Lower bounds from smaller clusters, for charges (−1, −3, +3, +1) of masses (3, 1.5, 1, 1)

Four point charges move in continuous three-dimensional space, with H = Σ pᵢ²/2mᵢ + Σᵢ<ⱼ qᵢqⱼ/rᵢⱼ and ħ = 1. Particles 1 to 4 have charges −1, −3, +3, +1 and masses 3, 1.5, 1, 1. E is the bottom of the spectrum, at zero total momentum. Labels such as 13 name groups of particles. Bound E by splitting H.

Bounds are rounded outwards (lower ones down, upper ones up), with each ν in the sums over pairs rounded down. Gaps, and percentages of them, come from the printed numbers.

If H is split into pieces, E is at least the sum of their ground energies. An attraction −g/r with kinetic energy νk²/2, where the momentum k is conjugate to the separation, has the ground energy −g²/(2ν). An isolated pair has ν = 1/mᵢ + 1/mⱼ:
attracting pairs | g | ν | energy alone
13 | 3 | 4/3 | −3.375
14 | 1 | 4/3 | −0.375
23 | 9 | 5/3 | −24.3
24 | 3 | 5/3 | −2.7

Drop the repulsions (12, 34) and divide each particle's kinetic energy equally among its attractions. Rounded down, the pairs get ν₁₃ = ν₁₄ = 2/3; ν₂₃ = ν₂₄ = 5/6, so E ≥ −½[9/(2/3) + 1/(2/3) + 81/(5/6) + 9/(5/6)] = −61.500. Better, particle 1 gives all to 13; 2 gives all to 23; 3 gives 0.17 to 13 and 0.83 to 23; 4 gives 0.25 to 14 and 0.75 to 24. Then ν₁₃ = 0.5033; ν₁₄ = 0.25; ν₂₃ = 1.496; ν₂₄ = 0.75, and E ≥ −½[9/0.5033 + 1/0.25 + 81/1.496 + 9/0.75] ≥ −44.014.

At zero total momentum p₁ can be eliminated, and any combination Σcₙpₙ with cⱼ − cᵢ = 1 (and c₁ = 0) is conjugate to the separation of i and j. A semidefinite program picks
k₁₃ = 0.79p₂ + p₃ + 0.52p₄, ν₁₃ = 0.848
k₁₄ = 0.28p₂ + 0.26p₃ + p₄, ν₁₄ = 0.399
k₂₃ = −0.483p₂ + 0.517p₃ − 0.098p₄, ν₂₃ = 1.62
k₂₄ = −0.229p₂ − 0.145p₃ + 0.771p₄, ν₂₄ = 1.157
To three decimals, Σνk² is 0.999p₂² + 1.332p₃² + 1.332p₄² + 0.666p₂·p₃ + 0.665p₂·p₄ + 0.667p₃·p₄, and twice the kinetic energy is p₂² + 1.333p₃² + 1.333p₄² + 0.667p₂·p₃ + 0.667p₂·p₄ + 0.667p₃·p₄. Unrounded, the latter minus the former is positive semidefinite. So E ≥ −½[9/0.848 + 1/0.399 + 81/1.62 + 9/1.157] ≥ −35.450.

A triple can also keep part of a repulsion. Each takes a positive part of the kinetic form, which fixes its three ν (rounded here, with their shares of the isolated values; the rest of each is spent in triples that lack that pair). Its energy is at least inf (hφ)/φ for its Hamiltonian h and any φ > 0 (Barta). Here log φ is a polynomial of 255 terms in compactified distances, and Bernstein expansions verify the infimum. With optimized shares:
134: potential −0.06/r₁₃ − 0.48/r₁₄ + 0.06/r₃₄, with ν₁₃ = 0.1019 (7.6%), ν₁₄ = 0.6400 (48%), ν₃₄ = 0.3544 (18%). Its pair 14 alone would have −0.1800, and the triple is above −0.1805.
234: potential −4.41/r₂₃ − 2.97/r₂₄ + 2.94/r₃₄, with ν₂₃ = 0.8167 (49%), ν₂₄ = 0.7595 (46%), ν₃₄ = 0.3691 (18%). Its pair 23 alone would have −11.91, and the triple is above −11.9441.
123: potential −2.94/r₁₃ − 4.59/r₂₃ + 2.97/r₁₂, with ν₁₃ = 0.8292 (62%), ν₂₃ = 0.8500 (51%), ν₁₂ = 0.1056 (11%). Its pair 23 alone would have −12.39, and the triple is above −12.4265.
124: potential −0.52/r₁₄ − 0.03/r₂₄ + 0.03/r₁₂, with ν₁₄ = 0.6933 (52%), ν₂₄ = 0.4472 (27%), ν₁₂ = 0.0331 (3.3%). Its pair 14 alone would have −0.1950, and the triple is above −0.1955.
So E ≥ −0.1805 − 11.9441 − 12.4265 − 0.1955 ≥ −24.747.

From above, the separately calculated fragments 14 + 23 give E ≤ −24.675, which 200 correlated Gaussians don't improve. Relative to that energy:
pieces | E ≥ | gap | seconds
pairs, equal shares | −61.500 | 149% | –
pairs, tuned shares | −44.014 | 78% | –
pairs, mixed momenta | −35.450 | 44% | 0.04
triples | −24.747 | 0.29% | 69
Thus −24.747 ≤ E ≤ −24.675, from the row for triples. Triples close 99% of the gap that pairs leave.

The rest is uncertified. The triples' own trial energies add up to −24.675, so all of their gap could come from bounding them, and not from the splitting. With the repulsions dropped, the best triples would give about −34.9. The last column is the loss, relative to |E|, of the best splitting without that triple and its copies.
triple | loss without it
134 | under 0.5%
234 | 12%
123 | 21%
124 | under 0.5%